Local energies for the spin-1/2 XXZ model on a tree of five sites

The bonds ⟨ij⟩ are 1–2, 2–3, 2–4, 4–5. H = Σ J [SᵢˣSⱼˣ + SᵢʸSⱼʸ + Δ SᵢᶻSⱼᶻ], in the sector whose total Sᶻ is N below its maximum. Enclose the lowest eigenvalue E₀ for
  (a) N = 2; J = 4; Δ = 1/2
  (b) N = 2; J = 4; Δ = 4
  (c) N = 2; J = 4; Δ = 1

Bounds are rounded outwards (lower ones down, upper ones up). Percentages come from the rounded numbers as printed.

(a) Turn sites 2 and 5 by π about z, which reverses the sign of the transverse terms (Marshall). No off-diagonal element is positive, so by Perron–Frobenius some ground state is nonnegative and has every symmetry. Up to the site permutation (1 3), the amplitudes (with their weights) are ψ₁ on ↓↓↑↑↑ (2), ψ₂ on ↓↑↓↑↑ (1), ψ₃ on ↓↑↑↓↑ (2), ψ₄ on ↓↑↑↑↓ (2), ψ₅ on ↑↓↑↓↑ (1), ψ₆ on ↑↓↑↑↓ (1), ψ₇ on ↑↑↑↓↓ (1). The weight w counts the configurations that share an amplitude. H is symmetric for the squared norm Σ wψ², and ⟨H⟩ = Σ wψ(Hψ)/Σ wψ². On the amplitudes, H acts as
  (Hψ)₁ = −2ψ₂ − 2ψ₃
  (Hψ)₂ = −4ψ₁
  (Hψ)₃ = −2ψ₁ − ψ₃ − 2ψ₄ − 2ψ₅
  (Hψ)₄ = −2ψ₃ − 2ψ₆
  (Hψ)₅ = −4ψ₃ − ψ₅ − 2ψ₆
  (Hψ)₆ = −4ψ₄ − 2ψ₅ − 2ψ₆ − 2ψ₇
  (Hψ)₇ = −2ψ₆ + ψ₇
The row sums are −4, −4, −7, −4, −7, −10, −1, so E₀ ≥ −10 (Gershgorin).

For any positive ψ, the lowest level is a weighted average of the entry-by-entry ratios Hψ/ψ, as the overlap of ψ with that nonnegative ground state shows. So the least ratio is a lower bound (Barta), while ⟨H⟩ is an upper bound. ψ = (2, 2, 4, 3, 5, 6, 2) gives Hψ = (−12, −8, −24, −20, −33, −38, −10), with ratios of about −6, −4, −6, −6.67, −6.6, −6.33, −5. The least gives E₀ ≥ −20/3 ≥ −6.6667, and ⟨H⟩ = (−48 − 16 − 192 − 120 − 165 − 228 − 20)/(8 + 4 + 32 + 18 + 25 + 36 + 4) = −789/127 ≤ −6.2125.

ψ = (5, 4, 12, 10, 17, 20, 6) gives Hψ = (−32, −20, −76, −64, −105, −126, −34), with ratios of about −6.4, −5, −6.33, −6.4, −6.18, −6.3, −5.67. The least gives E₀ ≥ −32/5 = −6.4, and ⟨H⟩ = (−320 − 80 − 1824 − 1280 − 1785 − 2520 − 204)/(50 + 16 + 288 + 200 + 289 + 400 + 36) = −8013/1279 ≤ −6.2650.

ψ = (21, 14, 52, 44, 72, 86, 24) gives Hψ = (−132, −84, −326, −276, −452, −540, −148), with ratios of about −6.29, −6, −6.27, −6.27, −6.28, −6.28, −6.17. The least gives E₀ ≥ −44/7 ≥ −6.2858, and ⟨H⟩ = (−5544 − 1176 − 33904 − 24288 − 32544 − 46440 − 3552)/(882 + 196 + 5408 + 3872 + 5184 + 7396 + 576) ≤ −6.2706.

Hence −6.2858 ≤ E₀ ≤ −6.2706, a gap of 0.36% of the trial energy's depth below the best unsymmetrized configuration (at −2). Numerically (uncertified) E₀ ≈ −6.2708, so the lower bound has 99% of the slack.

(b) Now
  (Hψ)₁ = −2ψ₂ − 2ψ₃
  (Hψ)₂ = −4ψ₁
  (Hψ)₃ = −2ψ₁ − 8ψ₃ − 2ψ₄ − 2ψ₅
  (Hψ)₄ = −2ψ₃ − 2ψ₆
  (Hψ)₅ = −4ψ₃ − 8ψ₅ − 2ψ₆
  (Hψ)₆ = −4ψ₄ − 2ψ₅ − 16ψ₆ − 2ψ₇
  (Hψ)₇ = −2ψ₆ + 8ψ₇
The row sums are −4, −4, −14, −4, −14, −24, 6, so E₀ ≥ −24.

ψ = (1, 1, 1, 1, 2, 6, 1) gives Hψ = (−4, −4, −16, −14, −32, −106, −4), with ratios of about −4, −4, −16, −14, −16, −17.67, −4. The least gives E₀ ≥ −53/3 ≥ −17.6667, and ⟨H⟩ = (−8 − 4 − 32 − 28 − 64 − 636 − 4)/(2 + 1 + 2 + 2 + 4 + 36 + 1) = −97/6 ≤ −16.1666.

ψ = (1, 1, 2, 3, 5, 19, 2) gives Hψ = (−6, −4, −34, −42, −86, −330, −22), with ratios of about −6, −4, −17, −14, −17.2, −17.37, −11. The least gives E₀ ≥ −330/19 ≥ −17.3685, and ⟨H⟩ = (−12 − 4 − 136 − 252 − 430 − 6270 − 44)/(2 + 1 + 8 + 18 + 25 + 361 + 4) = −7148/419 ≤ −17.0596.

ψ = (2, 1, 8, 11, 22, 85, 7) gives Hψ = (−18, −8, −134, −186, −378, −1462, −114), with ratios of about −9, −8, −16.75, −16.91, −17.18, −17.2, −16.29. The least gives E₀ ≥ −86/5 = −17.2, and ⟨H⟩ = (−72 − 8 − 2144 − 4092 − 8316 − 124270 − 798)/(8 + 1 + 128 + 242 + 484 + 7225 + 49) ≤ −17.1684.

Hence −17.2 ≤ E₀ ≤ −17.1684, a gap of 2.7% of the trial energy's depth below the best unsymmetrized configuration (at −16). Numerically E₀ ≈ −17.1749, so the lower bound has 79% of the slack.

(c) Now
  (Hψ)₁ = −2ψ₂ − 2ψ₃
  (Hψ)₂ = −4ψ₁
  (Hψ)₃ = −2ψ₁ − 2ψ₃ − 2ψ₄ − 2ψ₅
  (Hψ)₄ = −2ψ₃ − 2ψ₆
  (Hψ)₅ = −4ψ₃ − 2ψ₅ − 2ψ₆
  (Hψ)₆ = −4ψ₄ − 2ψ₅ − 4ψ₆ − 2ψ₇
  (Hψ)₇ = −2ψ₆ + 2ψ₇
The row sums are −4, −4, −8, −4, −8, −12, 0, so E₀ ≥ −12.

ψ = (1, 1, 2, 2, 3, 4, 1) gives Hψ = (−6, −4, −16, −12, −22, −32, −6), with ratios of about −6, −4, −8, −6, −7.33, −8, −6. The least gives E₀ ≥ −8, and ⟨H⟩ = (−12 − 4 − 64 − 48 − 66 − 128 − 6)/(2 + 1 + 8 + 8 + 9 + 16 + 1) = −328/45 ≤ −7.2888.

ψ = (3, 2, 8, 7, 12, 17, 4) gives Hψ = (−20, −12, −60, −50, −90, −128, −26), with ratios of about −6.67, −6, −7.5, −7.14, −7.5, −7.53, −6.5. The least gives E₀ ≥ −128/17 ≥ −7.5295, and ⟨H⟩ = (−120 − 24 − 960 − 700 − 1080 − 2176 − 104)/(18 + 4 + 128 + 98 + 144 + 289 + 16) = −5164/697 ≤ −7.4088.

ψ = (13, 7, 41, 35, 63, 89, 19) gives Hψ = (−96, −52, −304, −260, −468, −660, −140), with ratios of about −7.38, −7.43, −7.41, −7.43, −7.43, −7.42, −7.37. The least gives E₀ ≥ −52/7 ≥ −7.4286, and ⟨H⟩ = (−2496 − 364 − 24928 − 18200 − 29484 − 58740 − 2660)/(338 + 49 + 3362 + 2450 + 3969 + 7921 + 361) = −7604/1025 ≤ −7.4185.

Hence −7.4286 ≤ E₀ ≤ −7.4185, a gap of 0.30% of the trial energy's depth below the best unsymmetrized configuration (at −4). Numerically E₀ ≈ −7.4186, so the lower bound has over 99% of the slack.